Anticommutation bounds for the Kitaev–Heisenberg model on a 10-site fragment of the simple cubic lattice

With Pauli matrices X, Y, Z on 10 sites, H is the sum of
3XᵢXⱼ − YᵢYⱼ − ZᵢZⱼ on i–j = 1–6, 3–4, 5–10, 7–8
−XᵢXⱼ + 3YᵢYⱼ − ZᵢZⱼ on i–j = 1–3, 2–8, 4–5, 6–9
−XᵢXⱼ − YᵢYⱼ + 3ZᵢZⱼ on i–j = 2–5, 3–9, 6–7, 8–10
Bound its lowest eigenvalue E₀.

Bounds, including those on the stars' eigenvalues, are rounded outwards (lower ones down, upper ones up). Percentages come from the printed bounds.

The 36 terms alone give E₀ ≥ −12×3 − 24×1 = −60. If strings P anticommute in pairs, (Σ cP)² = Σ c². Split H into such groups, and add up their minima:
  3X₁X₆ + 3Y₆Y₉ + 3Z₆Z₇ ≥ −√27
  −Y₁Y₆ − Z₆Z₉ − X₆X₇ ≥ −√3
  −Z₁Z₆ − X₆X₉ − Y₆Y₇ ≥ −√3
  3X₃X₄ + 3Y₁Y₃ + 3Z₃Z₉ ≥ −√27
  −Y₃Y₄ − Z₁Z₃ − X₃X₉ ≥ −√3
  −Z₃Z₄ − X₁X₃ − Y₃Y₉ ≥ −√3
  3X₅X₁₀ + 3Y₄Y₅ + 3Z₂Z₅ ≥ −√27
  −Y₅Y₁₀ − Z₄Z₅ − X₂X₅ ≥ −√3
  −Z₅Z₁₀ − X₄X₅ − Y₂Y₅ ≥ −√3
  3X₇X₈ + 3Y₂Y₈ + 3Z₈Z₁₀ ≥ −√27
  −Y₇Y₈ − Z₂Z₈ − X₈X₁₀ ≥ −√3
  −Z₇Z₈ − X₂X₈ − Y₈Y₁₀ ≥ −√3
So E₀ ≥ −4×√27 − 8×√3 ≥ −34.642.

Or split H into stars, each with half of each of one site's bonds. Their lowest eigenvalues are at least −3.373 for {1,2,4,7,9,10} and −4.202 for {3,5,6,8}, so E₀ ≥ −37.046.

From above, take a stabilizer state with Z₃Z₄ = Y₅Y₁₀ = Z₁Z₃ = X₂X₈ = X₆X₇ = Y₆Y₇ = +1 and X₅X₁₀ = Y₂Y₈ = Z₃Z₉ = −1. Then Z₅Z₁₀ = −X₅X₁₀·Y₅Y₁₀ = +1, Z₂Z₈ = −X₂X₈·Y₂Y₈ = +1 and Z₆Z₇ = −X₆X₇·Y₆Y₇ = −1. The other 24 terms average 0, as each anticommutes with one of these (X₁X₆ with Z₁Z₃, Y₁Y₆ with Z₁Z₃, Z₁Z₆ with X₆X₇, X₃X₄ with Z₁Z₃, Y₃Y₄ with Z₁Z₃, X₇X₈ with Y₂Y₈, Y₇Y₈ with X₂X₈, Z₇Z₈ with X₂X₈, …). So E₀ ≤ −4×3 − 8×1 = −20.

Diagonalization certifies −30.51472 ≤ E₀ ≤ −30.51471. Relative to that upper bound, the groups are 14% off, the stars 21% and the stabilizer state 34%. A moment bound minimizes ⟨H⟩ requiring only ⟨O†O⟩ ≥ 0, for O in the span of 1 and:
  the 30 single Paulis (135 moments after symmetry): E₀ ≥ −53.805, 76% off
  the 36 terms, knowing only which anticommute (Lovász): E₀ ≥ −34.642, 14% off
  the terms, with their true products (504 moments): E₀ ≥ −33.503, 9.8% off
  + all strings on a site or bond (1101 moments, 0.5 s): E₀ ≥ −31.980, 4.8% off

Uncertified means of each type of term:
term | Lovász | last relaxation | a ground state
XX on 1–6, 3–4, 5–10, … | −0.577 | −0.552 | −0.538
YY on 1–6, 3–4, 5–10, … | 0.577 | 0.583 | 0.587
ZZ on 1–6, 3–4, 5–10, … | 0.577 | 0.583 | 0.587
XX on 1–3, 2–8, 4–5, … | 0.577 | 0.410 | 0.343
YY on 1–3, 2–8, 4–5, … | −0.577 | −0.570 | −0.555
ZZ on 1–3, 2–8, 4–5, … | 0.577 | 0.466 | 0.410
XX on 2–5, 3–9, 6–7, … | 0.577 | 0.410 | 0.343
YY on 2–5, 3–9, 6–7, … | 0.577 | 0.467 | 0.410
ZZ on 2–5, 3–9, 6–7, … | −0.577 | −0.570 | −0.555